Lowest level of a polyomino of 14 squares with repulsive walls

· A B C D E
F G H I J ·
K L M N · ·

In the union of these 14 unit squares, a particle has the energy ∫|∇ψ|² + ∮αψ², so that ∂ψ/∂n + αψ = 0 on the boundary. Here α = 1 on every wall. Bound the lowest eigenvalue λ, in the continuum. How does λ respond to a change of one wall?

Bounds are rounded outwards (lower ones down, upper ones up). Gaps come from the printed bounds.

A constant ψ gives λ ≤ (1×18)/14 = 9/7. Along a straight run of squares, the energy per unit probability is at least the lowest level of an interval with the same length and end coefficients.

direction | runs | length | α at the ends | level ≥
along x | ABCDE, FGHIJ | 5 | 1, 1 | 0.2087
along x | KLMN | 4 | 1, 1 | 0.2899
along y | AGL, BHM, CIN | 3 | 1, 1 | 0.4340
along y | DJ, FK | 2 | 1, 1 | 0.7401
along y | E | 1 | 1, 1 | 1.7070

No square's two runs are cheaper than A's, so slicing gives λ ≥ 0.6427.

From above, try a piecewise bilinear ψ with these corner values:

 ·  6 11 12  9  5  2
 5 12 20 20 15  7  2
 8 15 20 19 12  5  ·
 5  9 12 11  6  ·  ·

Summed over A to N, ∫|∇ψ|² = (600 + 436 + 394 + 328 + 106 + 348 + 276 + 4 + 244 + 376 + 312 + 394 + 390 + 514)/6 = 787 and ∫ψ² = (5700 + 9148 + 7252 + 3076 + 628 + 3774 + 10236 + 14044 + 9922 + 3610 + 3234 + 7252 + 8844 + 5440)/36 = 2560. The integral of ψ² is 3655/3 where α = 1. So λ ≤ 47/60 ≤ 0.7834.

Hersch's method gives each shared edge its own number p, and adds p∫ψ² over that edge to the energy on one side and −p∫ψ² on the other, which changes nothing in total. Each square then separates into intervals with these Robin coefficients at their ends (α at walls), and λ is at least the lowest square's level. The table gives each interval's two coefficients and its ground state, with rounded constants and coordinates measured within the square, and adds up the exact levels, each rounded down.

square | x ends: ground state | y ends: ground state | level ≥
A | (1, −0.204): cos(0.682x − 0.97) | (−0.327, 1): sin(0.531(1−y) + 0.49) | 0.4647 + 0.2816 = 0.7463
B | (0.204, 0.117): cos(0.558x − 0.35) | (−0.225, 1): sin(0.659(1−y) + 0.58) | 0.3108 + 0.4343 = 0.7451
C | (−0.117, 0.41): cos(0.472x + 0.24) | (−0.163, 1): cos(0.723y + 0.22) | 0.2229 + 0.5227 = 0.7456
D | (−0.41, 0.983): sin(0.377(1−x) + 0.37) | (−0.104, 1): cos(0.777y + 0.13) | 0.1424 + 0.6039 = 0.7463
E | (−0.983, 1): sinh(0.980(1−x) + 2.3) | (1, 1): cos(1.31y − 0.65) | −0.9609 + 1.7070 = 0.7461
F | (1, −0.572): sinh(0.355x + 0.37) | (0.108, 1): cos(0.934y − 0.12) | −0.1262 + 0.8730 = 0.7468
G | (0.572, −0.161): cos(0.529x − 0.82) | (0.164, 0.327): cos(0.683y − 0.24) | 0.2798 + 0.4658 = 0.7456
H | (0.161, 0.16): cos(0.559x − 0.28) | (0.224, 0.225): cos(0.658y − 0.33) | 0.3125 + 0.4326 = 0.7451
I | (−0.16, 0.57): cos(0.529x + 0.29) | (0.328, 0.163): cos(0.682y − 0.45) | 0.2798 + 0.4657 = 0.7455
J | (−0.57, 1): sinh(0.350(1−x) + 0.37) | (1, 0.104): cos(0.932y − 0.82) | −0.1226 + 0.8682 = 0.7456
K | (1, −0.412): sin(0.383x + 0.37) | (1, −0.108): cos(0.774y − 0.91) | 0.1469 + 0.5985 = 0.7454
L | (0.412, −0.117): cos(0.474x − 0.72) | (1, −0.164): cos(0.722y − 0.95) | 0.2243 + 0.5213 = 0.7456
M | (0.117, 0.203): cos(0.557x − 0.21) | (1, −0.224): sin(0.660y + 0.58) | 0.3099 + 0.4358 = 0.7457
N | (−0.203, 1): cos(0.683x + 0.29) | (1, −0.328): sin(0.529y + 0.49) | 0.4661 + 0.2800 = 0.7461

Hence λ ≥ 0.7451, set by B and H. Subdividing tightens this. Each row below uses the optimal p on its grid for the lower bound, and Rayleigh–Ritz with piecewise biquadratic functions for the upper one. Graded parts grow as 1:3:5:… from both ends.

parts per side | numbers p | functions | lower | upper | gap/upper | time
1 | 19 | 75 | 0.7457 | 0.7492 | 0.47% | 8 ms
2 equal | 94 | 261 | 0.7476 | 0.7489 | 0.17% | 20 ms
4 graded | 412 | 969 | 0.74838 | 0.74876 | 0.051% | 40 ms
8 graded | 1720 | 3729 | 0.748642 | 0.748741 | 0.013% | 0.1 s
16 graded | 7024 | 14625 | 0.748713 | 0.748739 | 0.0035% | 0.8 s

With a single wall changed, the same two methods give these enclosures of λ, for seven of the ten walls.

wall | α | lower | upper
bottom of J | 1 → 0 | 0.7074 | 0.7076
top of ABCDE | 1 → 0 | 0.4574 | 0.4575
left of A | 1 → 0 | 0.6964 | 0.6966
bottom of KLMN | 1 → 0 | 0.4725 | 0.4726
right of J | 1 → 0 | 0.7192 | 0.7194
top of F | 1 → 0 | 0.7068 | 0.7070
left of FK | 1 → 0 | 0.6670 | 0.6672